Two unequal rooms joined by two doors

The hard box 0 < x < 10, 0 < y < 9 has a thin hard wall at x = 6, open for 1 < y < 3 and 5 < y < 6. Bound the lowest levels of the continuum −∇².

Bounds, including those on the lowest level's shift, are rounded outwards (lower ones down, upper ones up). Gaps, percentages and the shift come from the printed numbers.

Without the wall, the first levels are 181π²/8100 = 0.2205 and 106π²/2025 = 0.5166. With the doors shut, the first is 13π²/324 = 0.396003. At energy E, the mode sin qy with q = mπ/9 has κ = √(q² − E), and with unit value at the wall and zero at both ends, its slope drops there by D = κ(coth 6κ + coth 4κ).

Weinstein's method lowers the levels by relaxing ψ = 0 on the wall to the single condition ∫gψ dy = 0. Take g = 1 on (0, 0.75), 7 on (0.75, 1), 12 on (3, 3.25), 5 on (3.25, 4.75), 11 on (4.75, 5), 12 on (6, 6.25) and 2 on (6.25, 9), so that G = ∫g sin qy dy = [1 + 6 cos(3q/4) − 7 cos(q) + 12 cos(3q) − 7 cos(13q/4) + 6 cos(19q/4) − 11 cos(5q) + 12 cos(6q) − 10 cos(25q/4) − 2 cos(9q)]/q. At E = 0.382:

m | κ | D | G | G²/D ≤
1 | 0.510052i | −6.520 | 18.284 | −51.27
2 | 0.32463 | 0.7150 | −1.173 | 1.93
3 | 0.8454 | 1.693 | −2.962 | 5.19
4 | 1.252 | 2.504 | −3.673 | 5.39
5 | 1.632 | 3.264 | 3.894 | 4.65
6 | 2.001 | 4.002 | 5.768 | 8.32
7 | 2.364 | 4.728 | 3.924 | 3.26
8 | 2.7233 | 5.447 | −0.678 | 0.09
9 | 3.080 | 6.160 | 3.308 | 1.78
10 | 3.4355 | 6.871 | −2.845 | 1.18

The later terms add at most 19.02, for a total of at most −0.46. A negative total means that the constraint removes the one level below E, so λ₁ ≥ 0.382. From above, let ψ solve −∇²ψ = Eψ in each room. Across the doors it is piecewise linear, with 0 at the ends and 5 at 1.5, 6 at 2, 6 at 2.5 and 5 at 5.5. Its transform is F = [−10 sin(q) + 8 sin(3q/2) + 2 sin(2q) + 12 sin(5q/2) − 12 sin(3q) − 10 sin(5q) + 20 sin(11q/2) − 10 sin(6q)]/q². At E = 0.387:

m | κ | D | F | F²D ≤
1 | 0.51493i | −10.165 | 7.8059 | −619.3
2 | 0.3168 | 0.7027 | 6.4015 | 28.8
3 | 0.8424 | 1.687 | 5.227 | 46.1
4 | 1.250 | 2.500 | 4.442 | 49.4
5 | 1.6307 | 3.261 | −2.842 | 26.4
6 | 2.000 | 4.000 | −6.713 | 180.3
7 | 2.363 | 4.726 | −2.478 | 29.1
8 | 2.7224 | 5.445 | −1.111 | 6.8
9 | 3.0794 | 6.159 | −1.621 | 16.2
10 | 3.435 | 6.870 | 1.962 | 26.5

The later terms add at most 174.1, for a total of at most −35.6. This has the sign of ∫|∇ψ|² − Eψ², so λ₁ ≤ 0.387. With several functions of each kind the sums become matrices, whose negative eigenvalues count the levels. The first row below starts afresh, with a constant g on each piece of wall and a single hat function in each door, and later rows subdivide these, most finely near the wall's tips.

functions g, ψ | λ₁ | λ₂ | λ₃ | λ₄ | λ₁'s gap/shift | time
3, 2 | 0.376 to 0.388 | 0.669 to 0.706 | 0.714 to 0.751 | 0.958 to 1.050 | 102% | 0.2 s
13, 8 | 0.3831 to 0.3853 | 0.6874 to 0.6948 | 0.7450 to 0.7480 | 1.022 to 1.033 | 19% | 0.2 s
24, 16 | 0.38389 to 0.38443 | 0.6900 to 0.6920 | 0.7463 to 0.7471 | 1.026 to 1.030 | 4.6% | 0.2 s
49, 36 | 0.384132 to 0.384179 | 0.6909 to 0.6911 | 0.7466 to 0.7468 | 1.027 to 1.028 | 0.40% | 0.4 s

The shift of λ₁ from the shut room is 0.01182 to 0.01188, and the table divides by the first. That is 6.7% of what removing the wall would give, with 33% of it open.